Slowest relaxation of a stirred mixture of 3 species

N particles react by
2A ⇌ B + C, k = 1 forward, 1 back
2A ⇌ 2C, k = 2 forward, 2 back
A + B ⇌ 2C, k = 1 forward, 1 back
A + C ⇌ 2B, k = 1 forward, 1 back
2B ⇌ B + C, k = 1 forward, 1 back
at rates k·nn′/N, or k·n(n − 1)/N for like reactants. Bound the master equation's least nonzero decay rate Δ, over all compositions, as N → ∞.

All bounds are rounded outwards (lower ones down, upper ones up). The percentage width comes from the printed bounds.

Write dp/dt = −Hp/N. Detailed balance holds at A:B:C = 1:1:1, so H is similar to a sum of positive terms hᵢⱼ, one for each pair of particles. Two particles: H = [[6,0,0,0,−1,−4], [0,1,0,0,0,−2], [0,0,1,−2,0,0], [0,0,−1,4,−1,0], [−2,0,0,−2,2,0], [−4,−1,0,0,0,6]] on AA,AB,AC,BB,BC,CC. So a pair term has norm at most 10.235.

Upper bounds. The fractions obey a′ = −6a² − ab − ac + b² + 2bc + 5c², b′ = a² − ab + 2ac − 3b² + c², c′ = 5a² + 2ab − ac + 2b² − 2bc − 6c². Near an equilibrium, linear observables are eigenfunctions up to an error of order 1/√N, so each nonzero eigenvalue x of the linearized dynamics is at least Δ. Its matrix is minus the Jacobian. For example, by composition A:B:C,
1:1:1 has [[14,−3,−11], [−3,7,−4], [−11,−4,15]]/3, x(3x² − 36x + 89) = 0, so Δ ≤ (18 − √57)/3 ≤ 3.48339.

Lower bounds. H² sums products of pair terms that coincide (≥ 0), share one particle (T) or are disjoint (R ≥ 0). If T + tR ≥ κH for n particles and some fixed t, averaging over the n-subsets of N particles gives T + tR(n − 3)/(N − 3) ≥ κH(N − 2)/(n − 2). For large N the left side is at most H², so Δ ≥ κ/(n − 2). For n = 3, κ is the least generalized eigenvalue away from the zero mode. On the class of connected states on which H acts:
AAA,AAB,AAC,ABB,ABC,ACC,BBB,BBC,BCC,CCC: H = [[18,0,0,0,−1,−4,0,0,0,0], [0,8,0,0,0,−2,0,−2,−4,0], [0,0,8,−2,0,0,0,0,−2,−12], [0,0,−2,6,−1,0,0,0,−2,0], [−6,0,0,−2,4,0,−6,0,0,−6], [−12,−2,0,0,0,8,0,−2,0,0], [0,0,0,0,−1,0,12,−2,0,0], [0,−2,0,0,0,−2,−6,8,−2,0], [0,−4,−2,−2,0,0,0,−2,10,0], [0,0,−4,0,−1,0,0,0,0,18]], T = [[216,0,0,0,−14,−56,6,8,0,6], [0,28,8,0,0,−14,6,−4,−20,0], [0,8,60,−14,8,0,0,2,−16,−168], [0,0,−14,20,−4,0,6,4,−14,30], [−84,0,16,−8,22,16,−66,8,4,−90], [−168,−14,0,0,8,60,12,−18,8,0], [6,2,0,2,−11,4,102,−28,4,6], [24,−4,2,4,4,−18,−84,52,−24,0], [0,−20,−16,−14,2,8,12,−24,58,0], [6,0,−56,10,−15,0,6,0,0,216]], κ = 0.1407
So Δ ≥ 0.140.

Lower bounds on Δ as n grows. Knabe's version uses only the n-particle gap ε and the pair term's norm, and the other columns are κ/(n − 2):
n | largest matrix | gap ε of H ≥ | Knabe (ε − 10.235)/(n − 2) | t = 0 | t = 1 | t = 100 | seconds
3 | 10 | 2.546 | none | 0.140 | 0.140 | 0.140 | 0.02
4 | 15 | 5.759 | none | 0.889 | 1.82 | 3.4749 | 0.01
5 | 21 | 10.17 | none | 1.44 | 2.70 | 3.4793 | 0.02
7 | 36 | 20.53 | 2.059 | 1.79 | 3.35 | 3.4813 | 0.02
10 | 66 | 31.01 | 2.59 | 1.96 | 3.402 | 3.4822 | 0.02
15 | 136 | 48.44 | 2.93 | 2.05 | 3.433 | 3.48271 | 0.07
25 | 351 | 83.29 | 3.17 | 2.11 | 3.454 | 3.48301 | 0.5

So 3.48301 ≤ Δ ≤ 3.48339, a width of 0.011% of the upper bound. A worst state (uncertified) at n = 25, t = 100 has mean composition 33:34:33%, against 33:33:33% (100% in all before rounding) for the best equilibrium above.